Raising a lower bound with T1 and T2 operators, a few at a time: one B=N bond of iminoborane with its N–B–H3 angle at 145°

Iminoborane (BH₂N, SMILES B=N), with its N–B–H3 angle set to 145°. Bond lengths in Å: B–N 1.24. We keep 4 electrons in 4 atom-centred combinations of RHF/6-31G orbitals, and freeze the other 10. They are 1 = sp(B→N), 2 = sp(N→B), 3 = p(B), 4 = p(N).

Let a_p and b_p remove an up and a down electron from orbital p, and E_pq = a_p†a_q + b_p†b_q. Then H = Σ h_pq E_pq + ½ Σ (pq|rs) (E_pq E_rs − δ_qr E_ps) is defined by these rounded integrals, with h_pq = h_qp and (pq|rs) = (qp|rs) = (rs|pq). Any others are set to zero. That can drop small repulsion integrals, apart from their mean field, which we add to h. With that and the rounding, this H is only a model of the active space. Energies are in millihartree.
h11 = −1529, h22 = −2555, h33 = −1398, h44 = −2084, h12 = −700, h13 = 49, h14 = −5, h23 = −44, h24 = −2, h34 = −134
(11|11) = 581, (11|22) = 537, (11|33) = 485, (11|44) = 420, (22|22) = 1025, (22|33) = 398, (22|44) = 741, (33|33) = 511, (33|44) = 334, (44|44) = 728
(12|12) = 15, (13|13) = 70, (14|14) = 9, (23|23) = 3, (24|24) = 102, (34|34) = 6
(11|12) = 31, (11|13) = −7, (11|14) = 2, (11|23) = 7, (11|34) = 4, (22|12) = 5, (22|13) = −6, (22|14) = 3, (22|23) = 24, (22|24) = −4, (22|34) = −12, (33|12) = 11, (33|13) = −22, (33|24) = −3, (33|34) = −4, (44|13) = −5, (44|14) = 2, (44|23) = 16, (44|34) = −16
(12|34) = 6, (13|14) = 15, (13|24) = 27, (14|23) = 2, (14|24) = 12, (24|34) = 2

E₀ is the lowest energy of this finite-basis H for N↑ = 2 up and N↓ = 2 down electrons. Write u_p = a_p†a_p and d_p = b_p†b_p for the occupations. ⟨H⟩ is linear in the moments, the expectation values of normal-ordered products, which make up the reduced density matrices (RDMs). As H is real, we can take the state to be real, so that a product and its adjoint have the same moment. We also average every state over exchanging up and down, so that ⟨d1⟩ = ⟨u1⟩ and so on. Minimizing ⟨H⟩ over all values of the moments that meet a chosen set of necessary conditions is a semidefinite program, and gives a lower bound (the variational 2-RDM method, or bootstrap).

The N-representability conditions that we impose are:
- Sum rules: ⟨(N↑ − 2)X⟩ = ⟨(N↓ − 2)X⟩ = 0, where X is 1, a_p†a_q or b_p†b_q.
- The square O†O has ⟨O†O⟩ ≥ 0 for every real combination O of the operators in a chosen basis, so that their moment matrix ⟨A†B⟩ is positive semidefinite. It has a block for each way of changing N↑ and N↓, up to exchanging them: a†a (with b†b and 1), a†b, aa, ba, a†a†, a†b†, a and a†. Complete blocks give the P (pair), Q (hole pair) and G (particle–hole) conditions.

For a cubic operator O, the three-body terms cancel in the anticommutator {O†, O} = O†O + OO†, which we take as its square. So ⟨{O†, O}⟩ ≥ 0 is one more condition on the same moments (Erdahl). Cubic operators in the basis get blocks of their own, with entries ⟨{A†, B}⟩. The blocks are a†aa (with b†ba) and b†aa, which if complete give the T2 condition, and aaa and baa, which give T1.

This H is small enough to diagonalize, so we do that first. To make a trial state, we take the main kets of the exact lowest state, and optimize and round their amplitudes. This trial state, which we don't normalize, gives an upper bound. In its kets, pq creates the singlet pair a_p†b_q† + a_q†b_p†, and pp creates a_p†b_p†.
ψ = 500|22 44⟩ + 483|22 34⟩ + 444|12 44⟩ + 369|12 34⟩ + 326|11 44⟩ + 223|22 33⟩ + 215|11 34⟩ + 135|12 33⟩ + 67|11 33⟩ + 26|13 24⟩ − 25|23 44⟩ − 20|11 22⟩ − 20|14 22⟩ + 15|11 24⟩ − 13|13 44⟩ − 13|33 44⟩ − 7|13 22⟩ + 5|11 23⟩ + 5|24 33⟩
Its energy is U ≈ −6333.248, and its correlation energy, counted from the determinant of its most occupied natural orbitals, is 38. The orbitals hold 0.71, 1.29, 0.65 and 1.35 electrons. By the gap we mean U minus the lower bound, and by a gain or loss a rise or fall of the lower bound. We also use E₀ to judge our progress and decide when to stop.

We start with every linear and quadratic operator in the basis. The bound is then −6334.072.

At each step we look for single operators or small groups that would rule out the current minimizer, and shortlist them, mainly by cheap estimates that use ψ. We try each candidate by solving again, and keep the one that raises the bound most per operator. Those that we show or work through are picked afterwards: the winner, and a sample that favours large gains and violations. Choices are made before rounding, and ties or very near ties are broken arbitrarily. Gains, losses and computed bounds follow from the rounded gaps, so a very small gain or loss shows as zero. Moments, matrix entries, weights and other diagnostics are each rounded from unrounded values, so they can disagree in the last digits, or show as zero when small. Numbers are computed in floating point unless they are called proved. Proved bounds are rounded outwards, and the windows between them come from the printed numbers, as do percentages. By the minimizer we mean the optimal moments, taken near their analytic centre if they aren't unique.

Step 1. The gap is 0.824. We try 24 candidates, and show 6.
Gains from some candidates: a2†a4a3, b1†b3a3, b1†b4a4, b2†b4a3 and b2†b4a4 → 0.025; b1†a2a1, b3†a4a1, b3†a3a2, b4†a3a1 and b4†a3a2 → 0.098; b1†a2a1, b3†a4a1, b4†a3a1 and b4†a3a2 → 0.029; b2†a2a1, b3†a4a1, b3†a4a2, b4†a4a1 and b4†a3a2 → 0.094; b2a2a1, b4a4a1, b3a3a2 and b4a3a2 → 0.076; b3a3a2, b3a4a3 and b4a4a3 → 0.015.
A larger group can help where its members can't. So when progress is slow, we may also add many of a block's operators at once, and repeatedly drop those that the certificate needs least. Of the groups along the way that are small enough for one step (never over 14) and keep over 15% of the gain that the pruning starts with, we take the one that gains most per operator. Blocks that are hardly violated or lack fewer than four operators are left out. A dash means that the operators added gain too little to be worth pruning, or that pruning left no such group. In block a†aa the pruning starts from only 64 of the missing operators.
block | lowest eigenvalue if complete | missing operators | gain from all | group left by pruning | its gain | per operator
a†aa | −0.0022 | 88 | 0.820 | – | – | –
b†aa | −0.0014 | 24 | 0.684 | b1†a2a1, b1†a4a1, b1†a4a3, b2†a4a1, b2†a4a3, b3†a3a1, b3†a4a1, b3†a4a2, b4†a3a1, b4†a3a2 | 0.495 | 0.050
baa | −0.0014 | 24 | 0.684 | b1a2a1, b2a2a1, b3a3a1, b4a4a1, b1a3a2, b2a3a2, b3a3a2, b3a4a2, b4a4a2, b1a4a3 | 0.495 | 0.050
We keep b1†a2a1, b1†a4a1, b1†a4a3, b2†a4a1, b2†a4a3, b3†a3a1, b3†a4a1, b3†a4a2, b4†a3a1 and b4†a3a2.

The dual solution is a certificate: it writes ⟨H⟩ as the bound plus nonnegative terms, such as weighted squares. A term's slack is its value in ψ, so the slacks add up to the gap and show where the bound, or ψ, falls short. In a tight certificate, an operator's square can therefore have a large weight only if the operator nearly annihilates ψ. A certificate's split into squares isn't unique, so squares that we quote in different places can come from different splits. If a square averages to −v at the minimizer, forcing it up to zero should raise the bound by about kv²/2, where k is its stiffness. A new operator often gains more than that, since it allows other squares too. One extra solve gives the stiffness of every square: 1/k = gᵀ(∇²Φ)⁻¹g, where g is the gradient of that average with respect to the independent moments, and Φ = −μ Σ log det is the interior-point solver's barrier, summed over the blocks and scalar inequalities, at the central path's point with μ = gap/200.

Step 2. The gap is 0.329. We try 23 candidates, and show 12.
Slack in each block or other part of the certificate, leaving out any that rounds to zero: a†a 0.188, a†b 0.022, ba 0.018, a†b† 0.056, b†aa 0.045.
Terms with most slack, taking at most one from each block: the square of u2 + d2 − 0.8 a2†a1 − 1.33 + … with weight 341 has 0.12; the square of b1†a4a3 − 0.5 b4†a3a2 − 0.27 b2†a4a3 − 0.22 b1†a2a1 + … with weight 275 has 0.035.
(a) The minimizer has ⟨u3d3⟩ = 0.0469 (0.0475 in ψ) and ⟨u1d3⟩ = 0.0975 (0.0980 in ψ). For A = b3a4a3 and B = b3a2a1,
⟨{A†, A}⟩ = 1 − 2⟨u3⟩ − ⟨u4⟩ + ⟨u3u4⟩ + ⟨u3d3⟩ + ⟨u3d4⟩ = 0.000384
⟨{A†, B}⟩ = ⟨a1†a2†a4a3⟩ = −0.000735, ⟨{B†, B}⟩ = 1 − ⟨u1⟩ − ⟨u2⟩ − ⟨u3⟩ + ⟨u1u2⟩ + ⟨u1d3⟩ + ⟨u2d3⟩ = 0.00122
So O = A + 0.6B has ⟨{O†, O}⟩ = −0.000059, against 0.000059 in ψ.
Adding b3a2a1 and b3a4a3 would give the enlarged matrix the lowest eigenvalue −0.000044, whose eigenvector's square has stiffness 6000000, which suggests a gain of 0.006. They gain 0.007, though neither helps alone.
(b) For A = b3†a2a1, B = b1†a4a3, C = b3†a4a1 and D = b1†a4a1,
⟨{A†, A}⟩ = ⟨u3⟩ + ⟨u1u2⟩ − ⟨u1d3⟩ − ⟨u2d3⟩ = 0.000384
⟨{A†, B}⟩ = 0, ⟨{B†, B}⟩ = ⟨u1⟩ − ⟨u1d3⟩ − ⟨u1d4⟩ + ⟨u3u4⟩ = 0.00064
⟨{A†, C}⟩ = ⟨u1a2†a4⟩ − ⟨d3a2†a4⟩ = 0.00665, ⟨{B†, C}⟩ = −⟨a1†b1†b3a3⟩ = 0.0040, ⟨{C†, C}⟩ = ⟨u3⟩ + ⟨u1u4⟩ − ⟨u1d3⟩ − ⟨u3d4⟩ = 0.194
⟨{A†, D}⟩ = −⟨a1†b2†b4a3⟩ = −0.00517, ⟨{B†, D}⟩ = −⟨d1a1†a3⟩ + ⟨u4a1†a3⟩ = −0.0034, ⟨{C†, D}⟩ = ⟨a1†a3⟩ − ⟨d1a1†a3⟩ − ⟨d4a1†a3⟩ = 0.004, ⟨{D†, D}⟩ = ⟨u1⟩ + ⟨u1u4⟩ − ⟨u1d1⟩ − ⟨u1d4⟩ = 0.236
So O = A + 0.4B − 0.04C + 0.03D has ⟨{O†, O}⟩ = −0.000052, against 0.00018 in ψ.
Adding b3†a2a1 would give eigenvalue −0.00015 and stiffness 2900000, so we expect 0.033. It gains 0.066.
Gains from other candidates: b1†a3a1 → 0.023; b1†a3a2 → 0.052; b1†a4a2 → 0.040; b2†a2a1 → 0.032; b2†a3a1 and b4†a4a3 → 0.041; b2†a4a2 → 0.019; b3†a3a2 → 0.022; b3†a4a3 → 0.021; b4†a2a1 → 0.017; b4†a4a3 → 0.007.
We keep b3†a2a1, which takes two electrons from sp(B→N) and sp(N→B) and puts one into p(B).

Step 3. The gap is 0.263. We try 19 candidates.
As a check, we then solve for each operator not yet in block b†aa, with these gains: b1†a3a1 → 0.006; b1†a3a2 → 0.017; b1†a4a2 → 0.007; b2†a2a1 → 0.012; b2†a3a1 → 0.015; b2†a3a2 → 0.009; b2†a4a2 → 0.032; b3†a3a2 → 0.023; b3†a4a3 → 0.013; b4†a2a1 → 0.006; b4†a4a1 → 0.027; b4†a4a2 → 0.009; b4†a4a3 → 0.007.
The best of these is also the best of our candidates. We keep b2†a4a2, which takes two electrons from sp(N→B) and p(N) and puts one into sp(N→B). To see why b1†a4a1 and b2†a4a2 go together, note that b1†a4a1|12 44⟩ = −b2†a4a2|12 44⟩. So this ket of ψ is annihilated by b1†a4a1 + b2†a4a2. Its square averages to 0.0012 in ψ, against 0.24 for b1†a4a1 alone. The new certificate has b2†a4a2 in the square of b3†a2a1 − 0.93 b1†a4a1 − 0.91 b2†a4a2 − 0.32 b1†a4a3 + …, with weight 169.

Step 4. The gap is 0.231. We try 16 candidates, and show 7.
Terms with most slack: the square of u2 + d2 − 0.89 a2†a1 − 1.23 + … with weight 291 has 0.11.
For A = b3†a4a1, B = b3†a3a2, C = b3†a2a1 and D = b4†a3a2,
⟨{A†, A}⟩ = ⟨u3⟩ + ⟨u1u4⟩ − ⟨u1d3⟩ − ⟨u3d4⟩ = 0.19446
⟨{A†, B}⟩ = ⟨a1†a4†a3a2⟩ = 0.226153, ⟨{B†, B}⟩ = ⟨u3⟩ + ⟨u2u3⟩ − ⟨u2d3⟩ − ⟨u3d3⟩ = 0.26971
⟨{A†, C}⟩ = ⟨u1a2†a4⟩ − ⟨d3a2†a4⟩ = 0.00634, ⟨{B†, C}⟩ = −⟨u2a1†a3⟩ + ⟨d3a1†a3⟩ = 0.00687, ⟨{C†, C}⟩ = ⟨u3⟩ + ⟨u1u2⟩ − ⟨u1d3⟩ − ⟨u2d3⟩ = 0.00061
⟨{A†, D}⟩ = 0, ⟨{B†, D}⟩ = ⟨a3†a4⟩ − ⟨d2a3†a4⟩ − ⟨d3a3†a4⟩ = 0.03621, ⟨{C†, D}⟩ = ⟨a1†b4†b3a3⟩ = −0.00407, ⟨{D†, D}⟩ = ⟨u4⟩ + ⟨u2u3⟩ − ⟨u2d4⟩ − ⟨u3d4⟩ = 0.1945
So O = A − 0.88B + 0.6C + 0.18D has ⟨{O†, O}⟩ = −0.00018, against 0.00011 in ψ.
Adding b3†a3a2 would give eigenvalue −0.00022 and stiffness 750000, so we expect 0.018. It gains 0.024.
Other candidates:
add | lowest eigenvector of the enlarged matrix | eigenvalue −v | eigenvector's square in ψ | k | kv²/2 | gain
b2†a3a1 | 0.6 b4†a3a2 + 0.4 b3†a3a1 + 0.4 b1†a2a1 + 0.04 b2†a3a1 + … | −0.000042 | 0.000026 | 9500000 | 0.008 | 0.013
b2†a3a2 | 0.6 b1†a2a1 + 0.4 b1†a4a3 + 0.3 b4†a3a2 − 0.04 b2†a3a2 + … | −0.000022 | 0.0000071 | 28000000 | 0.007 | 0.012
b4†a2a1 | 0.6 b1†a2a1 − 0.5 b1†a4a3 + 0.5 b4†a2a1 + 0.2 b4†a3a1 + … | −0.000031 | 0.000019 | 2300000 | 0.001 | 0.008
b4†a4a1 | 0.6 b4†a4a1 + 0.5 b1†a2a1 − 0.3 b4†a3a2 − 0.3 b1†a4a3 + … | −0.00010 | 0.000023 | 1400000 | 0.007 | 0.010
b4†a4a3 | 0.7 b4†a3a2 + 0.5 b3†a3a1 + 0.3 b4†a4a3 + 0.2 b1†a2a1 + … | −0.000032 | 0.000026 | 5900000 | 0.003 | 0.009
b4a4a1, b3a3a2, b4a3a2 | 0.8 b4a4a1 − 0.6 b4a3a2 − 0.1 b3a3a2 | −0.000012 | 0.000078 | 1800000 | <0.001 | 0.000
We keep b3†a3a2, which takes two electrons from sp(N→B) and p(B) and puts one into p(B). Note that b3†a4a1|12 44⟩ = b3†a3a2|22 34⟩. These kets have amplitudes 444 and 483 in ψ, so they cancel in b3†a4a1 − 0.92 b3†a3a2. Its square averages to 0.0067 in ψ, against 0.19 for b3†a4a1 alone. The new certificate has b3†a3a2 in the square of b3†a2a1 + 0.94 b1†a4a3 − 0.7 b3†a3a2 + 0.66 b4†a3a2 + 0.47 b3†a4a1 + …, with weight 90, and its cross terms with b3†a3a2 supply −83 of the coefficient −536 of ⟨a3†a4⟩ in ⟨H⟩.

Step 5. The gap is 0.207. We try 16 candidates, and show 6.
Slack by part: a†a 0.135, a†b 0.018, ba 0.021, a†b† 0.013, b†aa 0.020.
add | eigenvector | −v | in ψ | k | kv²/2 | gain
b1†a3a2 | 0.5 b4†a3a2 + 0.4 b1†a4a1 + 0.4 b2†a4a3 − 0.1 b1†a3a2 + … | −0.000090 | 0.000017 | 2600000 | 0.011 | 0.017
b2†a2a1 | 0.8 b2†a2a1 + 0.4 b3†a3a2 + 0.2 b4†a3a1 − 0.2 b4†a3a2 + … | −0.00011 | 0.000018 | 2500000 | 0.015 | 0.022
b2†a3a1 | 0.6 b4†a3a2 + 0.4 b1†a4a1 + 0.4 b2†a4a2 + 0.04 b2†a3a1 + … | −0.000047 | 0.000027 | 9800000 | 0.011 | 0.016
b2†a3a1, b2†a3a2 | 0.5 b1†a4a1 + 0.4 b2†a4a2 + 0.4 b3†a2a1 + 0.4 b2†a4a3 + … | −0.00013 | 0.000012 | 2400000 | 0.020 | 0.041
b2†a3a2 | 0.8 b1†a2a1 + 0.4 b1†a4a3 + 0.3 b4†a3a2 − 0.04 b2†a3a2 + … | −0.000018 | 0.0000054 | 45000000 | 0.007 | 0.012
b4†a4a2 | 0.6 b3†a4a1 − 0.5 b2†a4a3 + 0.5 b4†a4a2 + 0.2 b3†a2a1 + … | −0.000060 | 0.0000031 | 5900000 | 0.011 | 0.015
We keep b2†a2a1, which takes two electrons from sp(B→N) and sp(N→B) and puts one into sp(N→B). The new certificate has b2†a2a1 in the square of b2†a2a1 − 0.84 b1†a4a3 − 0.57 b1†a2a1 + 0.34 b3†a3a2 + …, with weight 283.

Step 6. The gap is 0.185. We try 16 candidates, and show 7.
add | eigenvector | −v | in ψ | k | kv²/2 | gain
b1†a3a1 | 0.6 b1†a2a1 + 0.5 b2†a2a1 + 0.4 b4†a3a2 + 0.04 b1†a3a1 + … | −0.000023 | 0.0000047 | 30000000 | 0.008 | 0.009
b1†a3a1, b1†a4a2, b2†a3a1 | 0.5 b1†a4a1 − 0.4 b2†a4a1 + 0.3 b3†a2a1 − 0.3 b1†a3a1 + … | −0.00016 | 0.000009 | 1300000 | 0.017 | 0.029
b1†a3a1, b2†a3a1 | 0.4 b3†a2a1 + 0.4 b2†a4a3 + 0.4 b1†a4a1 + 0.3 b2†a4a2 + … | −0.00011 | 0.000008 | 2500000 | 0.015 | 0.024
b1†a3a2 | 0.5 b4†a3a2 + 0.4 b2†a4a3 + 0.4 b1†a4a1 − 0.1 b1†a3a2 + … | −0.000090 | 0.000016 | 2900000 | 0.012 | 0.016
b1†a4a2 | 0.5 b2†a4a3 − 0.5 b2†a2a1 − 0.5 b1†a2a1 + 0.08 b1†a4a2 + … | −0.000025 | 0.0000029 | 18000000 | 0.006 | 0.008
b2†a3a1, b2†a3a2 | 0.5 b3†a2a1 + 0.4 b1†a4a1 + 0.4 b2†a4a3 + 0.3 b2†a4a2 + … | −0.00011 | 0.000009 | 2500000 | 0.015 | 0.025
b4†a4a2 | 0.6 b3†a4a1 + 0.5 b4†a4a2 − 0.3 b1†a4a3 − 0.3 b2†a4a3 + … | −0.000036 | 0.0000062 | 4500000 | 0.003 | 0.005
We keep b1†a3a2, which takes two electrons from sp(N→B) and p(B) and puts one into sp(B→N).

Step 7. The gap is 0.169. We try 13 candidates, and show 10.
Terms with most slack: the square of u2 + d2 − 0.87 a2†a1 − 1.17 + … with weight 335 has 0.102.
add | eigenvector | −v | in ψ | k | kv²/2 | gain
b1†a3a1 | 0.5 b2†a2a1 − 0.4 b2†a4a3 − 0.4 b3†a2a1 + 0.05 b1†a3a1 + … | −0.000024 | 0.0000024 | 21000000 | 0.006 | 0.006
b1†a3a1, b2†a3a1 | 0.5 b3†a2a1 − 0.4 b4†a3a2 + 0.4 b2†a4a3 − 0.3 b3†a3a1 + … | −0.000046 | 0.0000024 | 3600000 | 0.004 | 0.009
b2†a3a1, b2†a3a2 | 0.4 b1†a3a2 + 0.4 b2†a3a2 + 0.4 b3†a2a1 + 0.4 b2†a3a1 + … | −0.000069 | 0.0000010 | 2500000 | 0.006 | 0.010
b2†a3a1, b2†a3a2, b4†a2a1 | 0.4 b1†a3a2 + 0.4 b2†a3a2 + 0.4 b2†a3a1 + 0.3 b3†a2a1 + … | −0.000075 | 0.0000011 | 2200000 | 0.006 | 0.016
b2†a3a1, b2†a3a2, b4†a4a3 | 0.5 b4†a4a3 + 0.5 b2†a3a2 + 0.4 b1†a3a2 + 0.3 b2†a3a1 + … | −0.000094 | 0.0000012 | 2200000 | 0.010 | 0.017
b2†a3a2 | 0.5 b2†a2a1 − 0.4 b2†a4a3 − 0.4 b3†a2a1 − 0.06 b2†a3a2 + … | −0.000023 | 0.0000022 | 22000000 | 0.006 | 0.006
b3†a4a3 | 0.7 b3†a4a3 + 0.3 b2†a4a2 − 0.3 b2†a4a3 + 0.3 b1†a4a1 + … | −0.000026 | 0.0000023 | 4100000 | 0.001 | 0.005
b4†a2a1 | 0.5 b3†a2a1 + 0.5 b4†a2a1 + 0.4 b2†a4a3 − 0.3 b4†a3a2 + … | −0.000027 | 0.0000013 | 13000000 | 0.005 | 0.006
b4†a4a1 | 0.6 b3†a2a1 − 0.5 b4†a4a1 − 0.4 b1†a2a1 − 0.3 b3†a3a1 + … | −0.000018 | 0.0000004 | 3200000 | 0.001 | 0.002
b4†a4a3 | 0.5 b2†a4a3 − 0.4 b2†a2a1 − 0.4 b1†a4a3 − 0.3 b4†a4a3 + … | −0.000027 | 0.0000024 | 11000000 | 0.004 | 0.007
We keep b4†a4a3, which takes two electrons from p(B) and p(N) and puts one into p(N).

Step 8. The gap is 0.162. We try 11 candidates, and show 8.
add | eigenvector | −v | in ψ | k | kv²/2 | gain
b1†a3a1, b1†a4a2, b3†a4a3 | 0.5 b3†a4a3 + 0.5 b2†a4a1 − 0.4 b3†a2a1 + 0.4 b1†a4a2 + … | −0.000074 | 0.0000007 | 2200000 | 0.006 | 0.013
b1†a4a2 | 0.7 b4†a4a3 − 0.4 b3†a2a1 − 0.4 b1†a4a1 + 0.2 b1†a4a2 + … | −0.000034 | 0.0000016 | 6900000 | 0.004 | 0.006
b2†a3a1 | 0.5 b1†a4a3 + 0.5 b1†a4a1 + 0.4 b2†a4a2 + 0.05 b2†a3a1 + … | −0.0000031 | 0.0000013 | 37000000 | <0.001 | 0.000
b2†a3a1, b2†a3a2 | 0.6 b4†a4a3 + 0.5 b2†a3a2 + 0.4 b1†a3a2 + 0.3 b2†a3a1 + … | −0.000065 | 0.0000010 | 2700000 | 0.006 | 0.010
b2†a3a2 | 0.7 b4†a4a3 + 0.4 b3†a3a2 − 0.3 b3†a4a1 + 0.1 b2†a3a2 + … | −0.000015 | 0.0000027 | 5100000 | 0.001 | 0.001
b4†a2a1 | 0.6 b4†a2a1 + 0.5 b3†a2a1 + 0.3 b3†a3a2 + 0.3 b4†a4a3 + … | −0.0000081 | 0.0000011 | 10000000 | <0.001 | 0.001
b4†a4a1 | 0.6 b3†a2a1 − 0.6 b4†a4a1 − 0.5 b3†a3a1 − 0.2 b3†a4a2 + … | −0.000022 | 0.0000006 | 2800000 | 0.001 | 0.002
b4†a4a2 | 0.6 b4†a4a2 + 0.4 b3†a3a2 − 0.3 b2†a2a1 + 0.3 b3†a4a1 + … | −0.000016 | 0.0000015 | 3500000 | <0.001 | 0.002
We keep b1†a4a2, which takes two electrons from sp(N→B) and p(N) and puts one into sp(B→N).

Step 9. The gap is 0.156. We try 8 candidates, and show 7.
add | eigenvector | −v | in ψ | k | kv²/2 | gain
b2†a3a2 | 0.6 b3†a2a1 + 0.5 b4†a4a3 − 0.4 b2†a4a1 + 0.2 b2†a3a2 + … | −0.000010 | 0.0000004 | 31000000 | 0.002 | 0.005
b1†a3a1 | 0.7 b3†a2a1 − 0.4 b2†a4a1 + 0.4 b4†a4a3 − 0.2 b1†a3a1 + … | −0.000011 | 0.0000003 | 31000000 | 0.002 | 0.005
b1†a3a1, b3†a4a3 | 0.6 b3†a4a3 + 0.4 b2†a4a1 − 0.3 b3†a2a1 − 0.3 b4†a4a3 + … | −0.000022 | 0.0000008 | 12000000 | 0.003 | 0.007
b3†a4a3 | 0.7 b3†a4a3 − 0.4 b2†a4a3 − 0.3 b4†a3a2 + 0.3 b4†a4a3 + … | −0.0000061 | 0.0000022 | 5200000 | <0.001 | 0.001
b4†a2a1 | 0.7 b3†a2a1 + 0.6 b4†a2a1 − 0.2 b2†a4a2 − 0.1 b1†a4a1 + … | −0.0000038 | 0.0000009 | 10000000 | <0.001 | 0.000
b4†a4a1 | 0.7 b3†a3a1 + 0.6 b4†a4a1 − 0.2 b2†a2a1 + 0.2 b3†a4a2 + … | −0.000021 | 0.0000019 | 3300000 | 0.001 | 0.002
b4†a4a2 | 0.7 b4†a4a2 + 0.5 b3†a3a2 + 0.3 b3†a4a1 − 0.2 b3†a3a1 + … | −0.000020 | 0.0000014 | 3000000 | 0.001 | 0.002
We keep b2†a3a2, which takes two electrons from sp(N→B) and p(B) and puts one into sp(N→B). Note that (b2†a4a1)†|22 34⟩ = (b2†a3a2)†|12 44⟩. These kets have amplitudes 483 and 444 in ψ, so they cancel in the adjoint of b2†a4a1 − 1.1 b2†a3a2. Its square averages to 0.016 in ψ, against 0.23 for b2†a4a1 alone. The new certificate has b2†a3a2 in the square of b3†a2a1 + 0.74 b4†a4a3 − 0.6 b2†a4a1 + 0.37 b2†a3a2 + …, with weight 266.

Step 10. The gap is 0.151. We try 6 candidates.
Slack by part: a†a 0.115, a†b 0.001, ba 0.013, a†b† 0.017, b†aa 0.005.
As a check, we then solve for each operator not yet in block b†aa, with these gains: b1†a3a1 → 0.001; b2†a3a1 → 0.003; b3†a4a3 → 0.004; b4†a2a1 → 0.000; b4†a4a1 → 0.002; b4†a4a2 → 0.001.
The best of these is also the best of our candidates. We keep b3†a4a3, which takes two electrons from p(B) and p(N) and puts one into p(B).

Step 11. The gap is 0.147. We try 5 candidates, and show 4.
Gains from some candidates: b4†a4a1 → 0.002; b2†a3a1 → 0.002; b4†a2a1 → 0.000; b4†a4a2 → 0.002.
We again add many operators at once and prune them. In block a†aa the pruning starts from only 64 of the missing operators.
block | lowest eigenvalue if complete | missing operators | gain from all | group left by pruning | its gain | per operator
a†aa | −0.00021 | 88 | 0.143 | – | – | –
b†aa | −0.000024 | 5 | 0.007 | b1†a3a1, b2†a3a1, b4†a4a2 | 0.006 | 0.0020
baa | −0.000024 | 24 | 0.007 | b2a2a1, b4a3a1, b2a4a1, b3a4a1, b2a3a2, b3a3a2, b3a4a2, b4a4a2, b1a4a3 | 0.002 | 0.0002
We keep b4†a4a1, which takes two electrons from sp(B→N) and p(N) and puts one into p(N).

Step 12. The gap is 0.145. We try 3 candidates.
add | eigenvector | −v | in ψ | k | kv²/2 | gain
b1†a3a1 | 0.7 b4†a4a3 − 0.5 b1†a3a1 − 0.4 b2†a3a2 − 0.2 b2†a4a1 + … | −0.0000083 | 0.0000001 | 9200000 | <0.001 | 0.001
b2†a3a1 | 0.6 b3†a2a1 − 0.5 b1†a3a2 − 0.5 b3†a4a3 − 0.3 b2†a3a1 + … | −0.000010 | 0.0000002 | 25000000 | 0.001 | 0.003
b4†a4a2 | 0.5 b3†a4a1 + 0.5 b4†a4a2 + 0.3 b1†a4a3 + 0.3 b1†a2a1 + … | −0.0000030 | 0.0000024 | 23000000 | <0.001 | 0.001
We keep b2†a3a1, which takes two electrons from sp(B→N) and p(B) and puts one into sp(N→B). Note that (b1†a3a2)†|11 44⟩ = −(b2†a3a1)†|22 44⟩. These kets have amplitudes 326 and 500 in ψ, so they cancel in the adjoint of b1†a3a2 + 0.65 b2†a3a1. Its square averages to 0.084 in ψ, against 0.23 for b1†a3a2 alone. The new certificate has b2†a3a1 in the square of b3†a4a3 + 0.76 b1†a3a2 + 0.39 b2†a3a1 + 0.37 b2†a3a2 + …, with weight 164.

At step 9 we also tried adding many operators at once and pruning them, but got no better small group. With 21 operators added, the bound is −6333.390 and the gap is 0.142. We stop here, after trying two more steps and undoing them, because they gain little per operator. The first one's best candidate, b1†a3a1, would gain only 0.000. Adding many operators at once and pruning them gives no better small group.

To judge what completing one block would gain, we can add up kv²/2 over the negative eigenvectors that it would have at the last minimizer:
block | lowest eigenvalue | Σ kv²/2 | gain
a†aa | −0.00023 | 0.13 | 0.138
b†aa | −0.0000067 | <0.001 | 0.002
aaa | 0 | 0 | 0.000
baa | −0.0000067 | <0.001 | 0.002
Completing every cubic block would leave a gap of 0.004.

To see which of the first 11 choices still matter, we take each out of the final basis in turn:
operators | gain when added | loss if removed now
b1†a2a1, b1†a4a1, b1†a4a3, b2†a4a1, b2†a4a3, b3†a3a1, b3†a4a1, b3†a4a2, b4†a3a1, b4†a3a2 | 0.495 | 0.343
b3†a2a1 | 0.066 | 0.006
b2†a4a2 | 0.032 | 0.006
b3†a3a2 | 0.024 | 0.007
b2†a2a1 | 0.022 | 0.008
b1†a3a2 | 0.016 | 0.004
b4†a4a3 | 0.007 | 0.003
b1†a4a2 | 0.006 | 0.005
b2†a3a2 | 0.005 | 0.003
b3†a4a3 | 0.004 | 0.005
b4†a4a1 | 0.002 | 0.003

The sum-of-squares certificate for the conditions that we chose, rounded to rational numbers and verified in exact arithmetic, proves E₀ ≥ −6333.391. These are some of its main squares:
weight | operator | slack
350 | u2 − 0.93 a2†a1 + 0.78 d2 − 1.09 + … | 0.089
508 | b1†a2a1 − 0.76 b2†a4a3 − 0.56 b2†a2a1 + 0.4 b1†a4a3 + … | 0.001
441 | b1†a4a1 + 0.79 b2†a4a2 − 0.5 b3†a2a1 − 0.16 b1†a3a2 + … | 0.001
234 | b3†a4a3 + 0.64 b1†a3a2 − 0.58 b3†a2a1 + 0.57 b2†a4a2 + … | 0.0001
204 | b4†a4a3 − 0.6 b2†a4a1 + 0.54 b2†a3a2 + 0.39 b3†a2a1 + … | 0.0002
195 | b2†a4a3 − 0.98 b2†a2a1 + 0.94 b1†a4a3 + 0.8 b3†a3a1 + … | 0.003
Note that b1†a3a2|22 34⟩ = −b2†a4a2|12 44⟩. These kets have amplitudes 483 and 444 in ψ, so they cancel in b1†a3a2 + 1.1 b2†a4a2. Its square averages to 0.024 in ψ, against 0.23 for b1†a3a2 alone.

With the trial state, we have proved −6333.391 ≤ E₀ ≤ −6333.248, a window of 0.143, or 0.38% of ψ's correlation energy. Our earlier diagonalization gave E₀ ≈ −6333.252, so the lower bound is off by 0.139 and the upper by 0.004.